Rydberg blockade on a king's graph with vacancies (18 atoms), at detuning Δ = 1.5

18 atoms sit on a square grid of spacing 1 (dots are empty):
  1  2  3  4  5
  6  7  8  9 10
 11 12 13 14  .
 15 16  . 17 18
A radius of 1.6 blockades 45 pairs. No such pair may be doubly excited. In units of half the Rabi frequency, H = −Σ σˣᵢ − Δk on the allowed configurations, where k counts excited atoms and Δ = 1.5. Bound the lowest energy E₀.

Bounds, including those on Hψ/ψ, ⟨k⟩ and the cliques' levels, are rounded outwards (lower ones down, upper ones up). Widths come from the printed bounds.

Keeping the blockade only inside the cliques {1,2,6,7}, {3}, {4,5,10}, {8,9,13,14}, {11,12,15,16}, {17,18} enlarges the space, which can only lower the energy. Each clique is then a superatom whose drive grows as √size, with lowest level −(1.5 + √(2.25 + 4×4))/2 > −2.887, −(1.5 + √(2.25 + 4×3))/2 > −2.638, −(1.5 + √(2.25 + 4×2))/2 > −2.351 and −(1.5 + √(2.25 + 4×1))/2 = −2, so E₀ ≥ −3×2.887 − 2.638 − 2.351 − 2 = −15.65.

Off-diagonal elements are ≤ 0, so E₀ ≥ min Hψ/ψ for any ψ > 0 (Barta). The N(k) configurations with k excitations leave at most F(k) atoms free to be excited. Take ψ = 0.88ᵏ. Then Hψ/ψ (last column) is lowest for an excited set that leaves the most free:
k | N | such a set | its free atoms | F | −k/0.88 − 1.5k − 0.88F ≥
0 | 1 | {} | {1…18} | 18 | −15.84
1 | 18 | {18} | {1…13,15,16} | 15 | −15.84
2 | 108 | {1,18} | {3,4,5,8…13,15,16} | 11 | −14.96
3 | 269 | {1,3,5} | {11…18} | 8 | −14.95
4 | 272 | {1,3,5,18} | {11,12,13,15,16} | 5 | −14.95
5 | 82 | {1,3,5,13,18} | {11,15} | 2 | −14.95
6 | 6 | {1,3,5,11,13,18} | {} | 0 | −15.82
So this ψ gives E₀ ≥ −15.84. From above, ψ = 0.95ᵏ weights the rows by N×0.9025ᵏ ≈ 1, 16.2, 88.0, 198, 180, 49.1, 3.24. The unrounded weights give ⟨k⟩ ≥ 3.307, so E₀ ≤ −(1.5 + 2/0.95)⟨k⟩ ≤ −11.92.

Now let ψ be any function of k. Barta gives E₀ ≥ −15.03 if every ratio r(k) = ψ(k+1)/ψ(k) has F(k)r(k) ≤ 15.03 − 1.5k − k/r(k−1). Rounding each down:
  r(0) = 15.03/18 → 0.835
  r(1) = (15.03 − 1.5 − 1/0.835)/15 → 0.822
  r(2) = (15.03 − 3 − 2/0.822)/11 → 0.872
  r(3) = (15.03 − 4.5 − 3/0.872)/8 → 0.886
  r(4) = (15.03 − 6 − 4/0.886)/5 → 0.903
  r(5) = (15.03 − 7.5 − 5/0.903)/2 → 0.996
and finally 15.03 − 9 − 6/0.996 ≈ 0.0059 ≥ 0. This is a tridiagonal eigenproblem with squared off-diagonals (k+1)F(k) = 18, 30, 33, 32, 25, 12. Rayleigh's upper bound replaces F(k) by its mean (k+1)N(k+1)/N(k), giving 18, 2²×108/18 ≈ 24.0, 3²×269/108 ≈ 22.4, 4²×272/269 ≈ 16.2, 5²×82/272 ≈ 7.54, 6²×6/82 ≈ 2.63.

Barta's and Rayleigh's bounds, each optimized separately, with parameters counted after symmetry and widths relative to the 4.049 that driving provably gains below −9:
  ψ(k), from the two tridiagonal eigenvalues (6 parameters): [−15.0284, −12.0476], 74%
  a factor per excited atom (18 parameters, 0.1 s): [−14.3514, −13.0122], 33%
  × a function of k (23 parameters): [−13.8283, −13.0186], 20%
  × a factor per free atom (37 parameters, 0.2 s): [−13.2340, −13.0453], 4.7%
  × pair factors at distance 2 in the blockade graph (83 parameters, 2 s): [−13.1561, −13.0465], 2.7%
  eigenvector (all 756 configurations): [−13.0491, −13.0490]

Eigenvectors also give E₀ ≥ −12.014 at Δ = 1.25 and −14.1664 at 1.75. By concavity in Δ, the ground state's ⟨k⟩ lies between 4(13.049 − 12.014) = 4.14 and 4(14.1664 − 13.049) = 4.4696.